Handy–Bessis bounds for the potential 2/r⁶ − r + 0.25r⁴ (three dimensions, ℓ = 0)

A particle in three dimensions has H = p² + V(r), with V = 2/r⁶ − r + 0.25r⁴ and ħ = 2m = 1. Its angular momentum is ℓ = 0. Bound the lowest level of this sector, E₀.

Bounds, including derived ones, are rounded outwards (lower ones down, upper ones up). Widths come from the printed numbers.

The reduced radial function u obeys −u″ + Uu = Eu, with U = V, and vanishes at the origin faster than any power. The lowest state has no node, so μₜ = ∫rᵗu dr are the moments of a positive measure. For a test function h, (H − E)h = R with
  R = −h″ + (0.25r⁴ − r + 2r⁻⁶ − E)h.
At E = E₀, ∫Ru dr = 0. Taking h = rᵗ for any integer t gives
  0.25μₜ₊₄ − μₜ₊₁ − Eμₜ − t(t − 1)μₜ₋₂ + 2μₜ₋₆ = 0
With μ₀ = 1, in terms of E, μ₁, μ₋₁, μ₂, μ₋₂, μ₃, μ₋₃, μ₄, μ₋₄ and μ₅,
  μ₋₆ = 0.5E + 0.5μ₁ − 0.125μ₄
  μ₋₇ = 0.5 + 0.5Eμ₋₁ − 0.125μ₃ + μ₋₃
  μ₋₅ = 0.5Eμ₁ + 0.5μ₂ − 0.125μ₅
  μ₋₈ = 0.5μ₋₁ − 0.125μ₂ + 0.5Eμ₋₂ + 3μ₋₄

Their Hankel matrix must be positive, also when weighted by r. Where that fails, some h has R > 0, which the integral above forbids at E₀. At E = 1,
  h = r² − 10r + 31.7 − 26r⁻¹ + 7r⁻²
  h″ = 2 − 52r⁻³ + 42r⁻⁴
  R = 0.25r⁶ − 2.5r⁵ + 7.925r⁴ − 7.5r³ + 10.75r² − 21.7r − 7.7 + 19r⁻¹ − 7r⁻² + 52r⁻³ − 40r⁻⁴ − 20r⁻⁵ + 63.4r⁻⁶ − 52r⁻⁷ + 14r⁻⁸
R is positive for r > 0, with minimum 0.094 at r ≈ 1.52. As h > 0 too, the local energy E + R/h exceeds E, and E₀ > 1 (Barta).
At E = 2.3,
  h = r³ − 7.3r² + 18.6r − 20.05 + 11.1r⁻¹ − 3.2r⁻² + 0.4r⁻³
  h″ = 6r − 14.6 + 22.2r⁻³ − 19.2r⁻⁴ + 4.8r⁻⁵
  R = 0.25r⁷ − 1.825r⁶ + 4.65r⁵ − 6.0125r⁴ + 7.775r³ − 2.61r² − 28.63r + 49.615 − 22.33r⁻¹ + 6.96r⁻² − 21.12r⁻³ + 4.6r⁻⁴ + 32.4r⁻⁵ − 40.1r⁻⁶ + 22.2r⁻⁷ − 6.4r⁻⁸ + 0.8r⁻⁹
R is positive for r > 0, with minimum 0.063 at r ≈ 1.45. Also h > 0, so E₀ > 2.3.
At E = 3.4,
  h = r⁴ − 11.6r³ + 52.5r² − 117.86r + 142.66 − 101.3r⁻¹ + 42.8r⁻² − 10r⁻³ + r⁻⁴
  h″ = 12r² − 69.6r + 105 − 202.6r⁻³ + 256.8r⁻⁴ − 120r⁻⁵ + 20r⁻⁶
  R = 0.25r⁸ − 2.9r⁷ + 13.125r⁶ − 30.465r⁵ + 43.865r⁴ − 38.385r³ − 61.94r² + 325.164r − 488.494 + 301.62r⁻¹ − 133.52r⁻² + 212.4r⁻³ − 155.2r⁻⁴ − 115.72r⁻⁵ + 265.32r⁻⁶ − 202.6r⁻⁷ + 85.6r⁻⁸ − 20r⁻⁹ + 2r⁻¹⁰
R is positive for r > 0, with minimum 0.036 at r ≈ 2.28. Here h changes sign at r ≈ 0.557 and 2.97. Kept only where h < 0, so that hR < 0, the test function is a trial state of energy below E, so E₀ < 3.4.
The table has the best bounds found as more moments are used, each with an exactly checked h. Diagonalization guides the search for E. The interval's width is relative to the first excitation energy in this sector, E₁ − E₀ ≈ 6.62.

moments | matrix size | E₀ | width | seconds
r⁻⁶ to r⁴ | 6 | ≥ −0.3 | — | 0.04
r⁻⁷ to r⁵ | 7 | ≥ −0.3 | — | 0.04
r⁻⁸ to r⁶ | 8 | ≥ 1.2 | — | 0.05
r⁻⁹ to r⁷ | 9 | [2.53, 8.3] | 0.87 | 0.07
r⁻¹¹ to r⁹ | 11 | [2.82, 3.21] | 0.059 | 0.06
r⁻¹³ to r¹¹ | 13 | [2.980, 3.022] | 0.0063 | 0.09
r⁻¹⁵ to r¹³ | 15 | [3.0075, 3.014] | 9.8×10⁻⁴ | 0.2
r⁻¹⁷ to r¹⁵ | 17 | [3.0080, 3.00884] | 1.3×10⁻⁴ | 0.2
r⁻²¹ to r¹⁹ | 21 | [3.0086304, 3.008641] | 1.6×10⁻⁶ | 0.4

With moments from r⁻¹¹ to r⁹: without the matrix weighted by r, only E₀ ≥ 1.5 is found.

Let E* be the lowest level for ℓ = 1. With test functions h,
  R = −h″ + (0.25r⁴ − r + 2r⁻² + 2r⁻⁶ − E)h
  0.25μₜ₊₄ − μₜ₊₁ − Eμₜ − (t + 1)(t − 2)μₜ₋₂ + 2μₜ₋₆ = 0
  μ₋₆ = 0.5E + 0.5μ₁ − μ₋₂ − 0.125μ₄
  μ₋₇ = 0.5 + 0.5Eμ₋₁ − 0.125μ₃
  μ₋₅ = 0.5Eμ₁ − μ₋₁ + 0.5μ₂ − 0.125μ₅
At E = 1.9,
  h = r² − 10r + 30.45 − 24r⁻¹ + 6r⁻²
  h″ = 2 − 48r⁻³ + 36r⁻⁴
  R = 0.25r⁶ − 2.5r⁵ + 7.6125r⁴ − 7r³ + 9.6r² − 11.45r − 33.855 + 19.6r⁻¹ + 49.5r⁻² − 22r⁻⁴ − 20r⁻⁵ + 60.9r⁻⁶ − 48r⁻⁷ + 12r⁻⁸
R is positive for r > 0, with minimum 0.038 at r ≈ 1.61. Also h > 0, so E* > 1.9.
At E = 13,
  h = r³ − 20r² + 140r − 379 + 400r⁻¹ − 180r⁻² + 30r⁻³
  h″ = 6r − 40 + 800r⁻³ − 1080r⁻⁴ + 360r⁻⁵
  R = 0.25r⁷ − 5r⁶ + 35r⁵ − 95.75r⁴ + 107r³ + 75r² − 1437.5r + 4527 − 4740r⁻¹ + 1552r⁻² − 388r⁻³ + 680r⁻⁴ − 20r⁻⁵ − 758r⁻⁶ + 800r⁻⁷ − 360r⁻⁸ + 60r⁻⁹
R is positive for r > 0, with minimum 2.3 at r ≈ 2.81. Here h changes sign at r ≈ 0.737 and 2.84, so E* < 13.
Moments from r⁻²¹ to r¹⁹ put E* in [3.937562, 3.937577], and E* − E₀ in [0.9289210, 0.9289466].